The low levels of the bare nuclei of BeH₂ with one electron, BeH₂⁵⁺

Nuclei 1–3, of charges 1, 4, 1, are fixed on the z axis at 0, 2.5 and 5. An electron in ℝ³, at distances r₁, r₂, r₃ from them, has H = −½Δ − 1/r₁ − 4/r₂ − 1/r₃ in atomic units. Which levels lie below −1.805, and in what order?

Bounds are rounded outwards (lower ones down, upper ones up), with the filled levels and the nuclear repulsion rounded down. Gaps come from the printed bounds, as does the estimate's percentage error, which is rounded down.

The point group D∞h makes the sites within {1,3} equivalent. Sectors with axial angular momentum 0, 1, 2 are σ, π, δ, and g or u is the parity; πu and πg are 2-fold. The second level of σg is called 2σg. One s orbital on each of the 3 sites spans 2×σg and σu, and the 9 p orbitals span σg, 2×σu, 2×πu and πg.

Charge 4 alone has shells at −8, −2 and −8/9, and the others add −0.800 at its site. First-order perturbation theory within each shell is uncertified, and its states, described in brackets, needn't resemble the true ones. Matched to each sector's levels by rank, it puts 1σg (1s) near −8.800, 1σu (2p) near −2.887, 2σg (2s) near −2.794, 1πu (2p) near −2.752, 3σg (mostly 3d) near −1.846 and 2σu (3p) near −1.661.

By Birman–Schwinger, the levels below −(1.9)²/2 are as many as the eigenvalues above 1.9 of Σ ZᵢPᵢₙ/n, where Zᵢ is site i's charge and Pᵢₙ projects on its shell n of Sturmians (hydrogen orbitals with exponent 1.9) in the inner product of −½Δ + 1.805. Past shell N, replacing 1/n by 0 can only lower that count, and by 1/(N+1) only raise it. The larger count is finite once 6/(N+1) < 1.9, from N = 3 on. Interval arithmetic gives these numbers of levels in each sector, and of states in all:
N | σg | σu | πu | others | states | time
2 | ≥2 | ≥1 | ≥1 | ≥0 | ≥5 | 9 ms
3 | 2–3 | 1–2 | 1 | 0–1 | 5–9 | 20 ms
4 | 2–3 | 1–2 | 1 | 0 | 5–7 | 20 ms
6 | 3 | 1–2 | 1 | 0 | 6–7 | 30 ms
8 | 3 | 2 | 1 | 0 | 7 | 40 ms
Once angular momentum 3 has no level, the centrifugal term empties all higher ones. So exactly 7 states, not counting spin, lie below −1.805.

Moving the exponent from 1.9 until a count changes encloses each level E.
level | N=4 (50 ms) | N=8 (60 ms) | N=20 (0.4 s) | functions | last gap/(−E)
1σg | [−9.69, −8.01] | [−9.03, −8.48] | [−8.827, −8.759] | 320 | 0.8%
2σg | [−3.11, −2.59] | [−2.92, −2.75] | [−2.846, −2.818] | 320 | 1%
3σg | [−2.29, −1.70] | [−2.08, −1.97] | [−2.036, −2.023] | 320 | 0.6%
1σu | [−3.09, −2.51] | [−2.933, −2.878] | [−2.9177, −2.9150] | 310 | 0.09%
2σu | [−2.24, −1.56] | [−1.97, −1.84] | [−1.9374, −1.9312] | 310 | 0.3%
1πu | [−2.94, −2.35] | [−2.776, −2.706] | [−2.7564, −2.7530] | 290 | 0.1%
Of 11 pairs of levels in different sectors, these columns order 7, 8 and 11. N = 20 proves 1σg < 1σu < 2σg < 1πu < 3σg < 2σu.

The first excitation, to 1σu, costs between 5.84 and 5.92. Among the pairs of levels in different sectors that the first-order estimate orders, these bounds confirm 11 and reverse none. The estimate −1.661 for 2σu is at least 13% too high. With 6 electrons, as in BeH₂ at this fixed geometry, dropping their repulsion and filling these levels bounds the total energy below by −2(8.827) − 2(2.918) − 2(2.846) + 3.399 (nuclear repulsion) ≥ −25.79.

With all lengths times 0.5, N = 20 gives 1σg in [−9.611, −9.588], 1σu in [−3.8982, −3.8971], 2σg in [−3.523, −3.510], 1πu in [−3.30595, −3.30536], 3σg in [−2.2053, −2.2024] and 2σu in [−1.84412, −1.84318]. So these levels have the same order at both sizes.